The spinless Salpeter equation for a particle of mass 0.5 in a potential that changes its power

In the continuum in three dimensions (ħ = c = 1), H = √(p² + 0.25) + V(r), with V = 30(1 + r²)^(3/4). Bound the lowest level E for ℓ = 0, 1 and 3. Gaps are relative to the kinetic energy, without the rest mass.

Bounds are rounded outwards (lower ones down, upper ones up). Gaps and other percentages come from the printed numbers.

Two local substitutes for the root give lower bounds. One is Herbst's inequality, which in the sector ℓ is |p| ≥ C/r with C = 2Γ(ℓ/2 + 1)²/Γ(ℓ/2 + ½)². It's applied after √(p² + 0.25) ≥ s|p| + 0.5√(1 − s²) for any s in [0, 1]. The other uses that the square root is operator monotone: for any φ(r), 0.25 + p² ≥ M = 0.25 + φ′ + (2ℓ + 2)φ/r − φ², so H ≥ V + √M if M ≥ 0. From above, the root lies below each tangent (0.25 + p² + μ²)/(2μ), which gives a Schrödinger operator, and Ritz's method can take it exactly in momentum space. All bounds are proved in interval arithmetic. Brackets show the gap to the best bound on the other side.

For ℓ = 0, where the kinetic energy is about 3.89 (uncertified):
- With C = 2/π and s = 0.99, V + 0.99C/r ≥ 33.912, with its minimum at r ≈ 0.24, and the mass adds about 0.071, so E ≥ 33.98 (67%).
- φ = 2.8/(1 + r) gives M = 0.25 + 5.6/(r(1 + r)) − 10.64/(1 + r)² and E ≥ 34.76 (47%), tightest at r ≈ 0.25.
- φ = 2.8/(1 + r) − 106r e^(−20r) gives M = 0.25 + 5.6/(r(1 + r)) − 10.64/(1 + r)² − 318e^(−20r) + 2120r e^(−20r) + 593.6r e^(−20r)/(1 + r) − 11236r²e^(−40r) and E ≥ 35.04 (40%), tightest at r ≈ 0.046 and 0.28.
- The best φ solves a Klein–Gordon problem: a validated node count shows 0.25 + p² ≥ max(35.84 − V, 0)², so E ≥ 35.84 (19%).
- The nonrelativistic tangent μ = 0.5 adds 0.5 to the level of p² + V, at most 43.842, so E ≤ 44.35 (219%).
- The tangent μ = 4.6 adds about 2.327 to the level of p²/9.2 + V, at most 34.645, so E ≤ 36.98 (29%).
- The radial function e^(−5.3r) has ⟨V⟩ ≈ 32.335 and ⟨p²⟩ = 28.09, so Jensen's inequality would put its kinetic term below 5.324. Its momentum density, ∝ p²/(p² + 28.09)⁴, gives about 4.538, so E ≤ 36.88 (27%).
- Polynomials of 4, 6 and 8 terms times e^(−8r) give E ≤ 36.6001, 36.5929 and 36.5924 (1.5 s).
So 35.84 ≤ E ≤ 36.5924, a gap of 19%. The last Ritz step gained under 0.1% of that.

For ℓ = 1, where the kinetic energy is about 5.76 (uncertified):
- With C = π/2 and s = 1, V + C/r ≥ 37.178, with its minimum at r ≈ 0.33, so E ≥ 37.17 (39%).
- φ = 20r e^(−2r) gives M = 0.25 + 100e^(−2r) − 40r e^(−2r) − 400r²e^(−4r) and E ≥ 38.13 (23%), tightest at r ≈ 0.28.
- φ = 19r e^(−2r) + 20r e^(−5r) gives M = 0.25 + 95e^(−2r) − 38r e^(−2r) − 361r²e^(−4r) + 100e^(−5r) − 100r e^(−5r) − 760r²e^(−7r) − 400r²e^(−10r) and E ≥ 38.34 (19%), tightest at r ≈ 0.35.
- The best φ gives E ≥ 39.09 (6.0%).
- The nonrelativistic tangent μ = 0.5 adds 0.5 to the level of p² + V, at most 52.847, so E ≤ 53.35 (248%).
- The tangent μ = 6.5 adds about 3.269 to the level of p²/13 + V, at most 36.500, so E ≤ 39.77 (12%).
- The radial function r e^(−7.1r) has ⟨V⟩ ≈ 33.248 and ⟨p²⟩ = 50.41, so Jensen's inequality would put its kinetic term below 7.118. Its momentum density, ∝ p⁴/(p² + 50.41)⁶, gives about 6.452, so E ≤ 39.70 (11%).
- Polynomials of 4, 6 and 8 terms times r e^(−10r) give E ≤ 39.4414, 39.4366 and 39.4360 (1.8 s).
So 39.09 ≤ E ≤ 39.4360, a gap of 6.0%. The last Ritz step gained 0.17% of that.

For ℓ = 3, where the kinetic energy is about 8.83 (uncertified):
- With C = 9π/8 and s = 1, V + C/r ≥ 42.288, with its minimum at r ≈ 0.43, so E ≥ 42.28 (21%).
- φ = 9.6e^(−0.5r) gives M = 0.25 + 76.8e^(−0.5r)/r − 4.8e^(−0.5r) − 92.16e^(−r) and E ≥ 43.03 (12%), tightest at r ≈ 0.44.
- φ = 9.6e^(−0.5r) − 179r e^(−10r) gives M = 0.25 + 76.8e^(−0.5r)/r − 4.8e^(−0.5r) − 92.16e^(−r) − 1611e^(−10r) + 1790r e^(−10r) + 3436.8r e^(−10.5r) − 32041r²e^(−20r) and E ≥ 43.23 (10%), tightest at r ≈ 0.14 and 0.41.
- The best φ gives E ≥ 44.01 (1.3%).
- The nonrelativistic tangent μ = 0.5 adds 0.5 to the level of p² + V, at most 70.412, so E ≤ 70.92 (305%).
- The tangent μ = 9.5 adds about 4.763 to the level of p²/19 + V, at most 39.645, so E ≤ 44.41 (4.5%).
- The radial function r³ e^(−10r) has ⟨V⟩ ≈ 34.884 and ⟨p²⟩ = 100, so Jensen's inequality would put its kinetic term below 10.013. Its momentum density, ∝ p⁸/(p² + 100)¹⁰, gives about 9.475, so E ≤ 44.36 (4.0%).
- Polynomials of 4, 6 and 8 terms times r³ e^(−15r) give E ≤ 44.1324, 44.1280 and 44.1278 (1.7 s).
So 44.01 ≤ E ≤ 44.1278, a gap of 1.3%. The last Ritz step gained 0.17% of that.

The step from ℓ = 0 to ℓ = 1 is therefore between 2.4 and 3.6.